Is there a complete gap above band 1 of an oblique lattice with plane group p1?

An atom in the infinite continuum has H = −∇² + V with

V = 0.5 cos x − 0.5 sin y + 0.4 cos(x − y).

The coordinates are the phases bᵢ·r of the cell's reciprocal basis, so ∇² = ∂x² + 0.5∂x∂y + 2∂y², with energies in units of ħ²b₁²/2m. Reciprocal vectors G = (h, j) have integer entries, and |G|² = h² + 0.5hj + 2j². Bound Δ = min E₂(k) − max E₁(k), over the whole Brillouin zone of the primitive cell. Γ is the point k = 0.

Bounds are rounded outwards (lower ones down, upper ones up), and squared distances are rounded up. Percentages and bounds on Δ come from the printed numbers, unless marked “before rounding” or “by slope”.

Term by term V ≥ −(0.5×1 + 0.5×1 + 0.4×1) = −1.4, and subdividing the cell proves V ≥ v = −1.22. Treated as separate oscillators (uncertified), the wells give Δ ≈ 1.1.

well at (in units of π) | per primitive cell | V | curvatures κ | quanta √(2κ) | lowest level
(1.15, 0.35) | 1 | −1.21 | 0.616, 1.53 | 1.11, 1.75 | 0.22

Symmetry and time reversal leave 1/2 of the zone, a polygon with corners (4/31, −16/31), (−4/31, 16/31), (19/31, −14/31), (12/31, 14/31) and (12/31, −17/31), where |k|² ≤ 20/31. Plane waves up to a cutoff give upper bounds. On the rest H(k) ≥ d(G) = (|G| − |k|max)² − 1.22. If every d exceeds 1, subtracting Σ V|G⟩⟨G|V/(d − 1) over them (Schur) gives a lower matrix, whose levels below 1 are lower bounds at every k. Where a coarse search puts the edges, the two matrices give:

G² up to | waves | least d | E₁ at (1/2, −1/2) | E₂ at (1/2, 0)
5 | 13 | (√7 − 0.803)² − 1.22 ≈ 2.2 | [0.090, 0.121] | [0.3713, 0.3763]
10 | 27 | (√12.5 − 0.803)² − 1.22 ≈ 6.2 | [0.10632, 0.10647] | [0.374927, 0.374945]
20.5 | 51 | (√22.5 − 0.803)² − 1.22 ≈ 14.3 | [0.106360, 0.106363] | [0.374934, 0.374935]

With 51 waves, the symmetry points and corners show that Δ ≤ 0.375 − 0.106 = 0.269:

k | levels for V = 0 | E₁ | E₂
Γ | 0, 1 (×2) | [−0.210, −0.209] | [0.873, 0.874]
(1/2, 0) | 1/4 (×2) | [−0.128, −0.127] | [0.374, 0.375]
(0, 1/2) | 1/2 (×2) | [0.058, 0.059] | [0.583, 0.584]
(1/2, −1/2) | 5/8 (×2) | [0.106, 0.107] | [0.621, 0.622]
(4/31, −16/31) | 16/31 (×2) | [0.065, 0.066] | [0.589, 0.590]
(19/31, −14/31) | 20/31 (×3) | [0.096, 0.097] | [0.605, 0.606]

In between, use that H(k) − |k|² is affine in k. Cut the domain into six cells and freeze the lowest state of each centre. Its energy is at least E₁ and convex in k, so the corners prove E₁ ≤ 0.307:

corners | top Ritz value there
(0, 0), (−4/31, 16/31), (12/31, 14/31) | −0.100, 0.192, 0.266
(4/31, −16/31), (0, 0), (8/31, −1/31) | 0.254, −0.192, −0.148
(4/31, −16/31), (19/31, −14/31), (8/31, −1/31) | 0.217, 0.236, −0.088
(4/31, −16/31), (19/31, −14/31), (12/31, −17/31) | 0.135, 0.190, 0.108
(8/31, −1/31), (0, 0), (12/31, 14/31) | −0.160, −0.165, 0.307
(8/31, −1/31), (19/31, −14/31), (12/31, 14/31) | −0.132, 0.279, 0.285

For E₂, cut the domain afresh, and in each cell add to the lower matrix a large multiple of the projector on the centre's lowest state. That has rank one, so the least eigenvalue μ is still at most E₂. For any point c, μ − |k − c|² is concave in k, so its least value at the corners bounds the whole cell. With rounded entries this gives E₂ ≥ 0.089:

corners | μ there | c | squared distance to c | least difference
(0, 0), (−4/31, 16/31), (12/31, 14/31) | 0.856, 0.497, 0.511 | (0.12, 0.44) | 0.428, 0.065, 0.074 | 0.428
(4/31, −16/31), (0, 0), (8/31, −1/31) | 0.429, 0.871, 0.529 | (0.18, −0.32) | 0.085, 0.209, 0.183 | 0.344
(4/31, −16/31), (19/31, −14/31), (8/31, −1/31) | 0.478, 0.505, 0.540 | (0.26, −0.32) | 0.107, 0.136, 0.166 | 0.369
(4/31, −16/31), (19/31, −14/31), (12/31, −17/31) | 0.576, 0.578, 0.599 | (0.37, −0.48) | 0.066, 0.065, 0.010 | 0.510
(8/31, −1/31), (0, 0), (12/31, 14/31) | 0.541, 0.841, 0.478 | (0.33, 0.24) | 0.164, 0.264, 0.099 | 0.377
(8/31, −1/31), (19/31, −14/31), (12/31, 14/31) | 0.502, 0.485, 0.491 | (0.5, 0) | 0.065, 0.396, 0.396 | 0.089

Conversely, E₁ ≥ 0.1063600 at (1/2, −1/2) and E₂ ≤ 0.3749349 at (1/2, 0), so Δ ≤ 0.2685749. The slack is the distance to that, as a share of its size. Now bisect the worst cell repeatedly, each half keeping its parent's bound if that is better. Here the corner values and distances aren't rounded. For comparison, the last column uses only that √(E + 1.22) has slope at most 1 in k, with at least as many cells.

cells | max E₁ ≤ | min E₂ ≥ | Δ ≥ | slack | time | Δ ≥, by slope
3 + 3 | 0.386 | −0.121 | −0.507 | 289% | 23 ms | −3.715
6 + 6 | 0.307 | 0.093 | −0.214 | 180% | 57 ms | −2.464
24 + 24 | 0.180 | 0.369 | 0.189 | 30% | 0.3 s | −0.699
100 + 100 | 0.10682 | 0.37493 | 0.26811 | 0.17% | 0.7 s | −0.031
400 + 100 | 0.1063622 | 0.3749346 | 0.2685724 | 0.00093% | 1.5 s | 0.187

So 0.2685724 ≤ Δ ≤ 0.2685749, and the gap is complete. Before rounding, the cutoff's uncertainty in the two levels behind the upper bound makes up 95% of this interval. Discarding the cells whose bounds rule them out puts the maximum within 0.018 of (1/2, −1/2) and the minimum within 0.0025 of (1/2, 0), up to symmetry, so the gap is indirect. The oscillator estimate is about 4.1 times the gap.

The same proof at other depths gives:

V scaled by | max E₁ | min E₂ | Δ
0.25 | [0.541, 0.542] | [0.304, 0.305] | [−0.238, −0.236]
0.5 | [0.413, 0.415] | [0.342, 0.343] | [−0.073, −0.070]
0.75 | [0.265, 0.266] | [0.366, 0.367] | [0.100, 0.102]
1 | [0.1063600, 0.1063622] | [0.3749346, 0.3749349] | [0.2685724, 0.2685749]

The gap opens between 0.5 and 0.75 times this depth.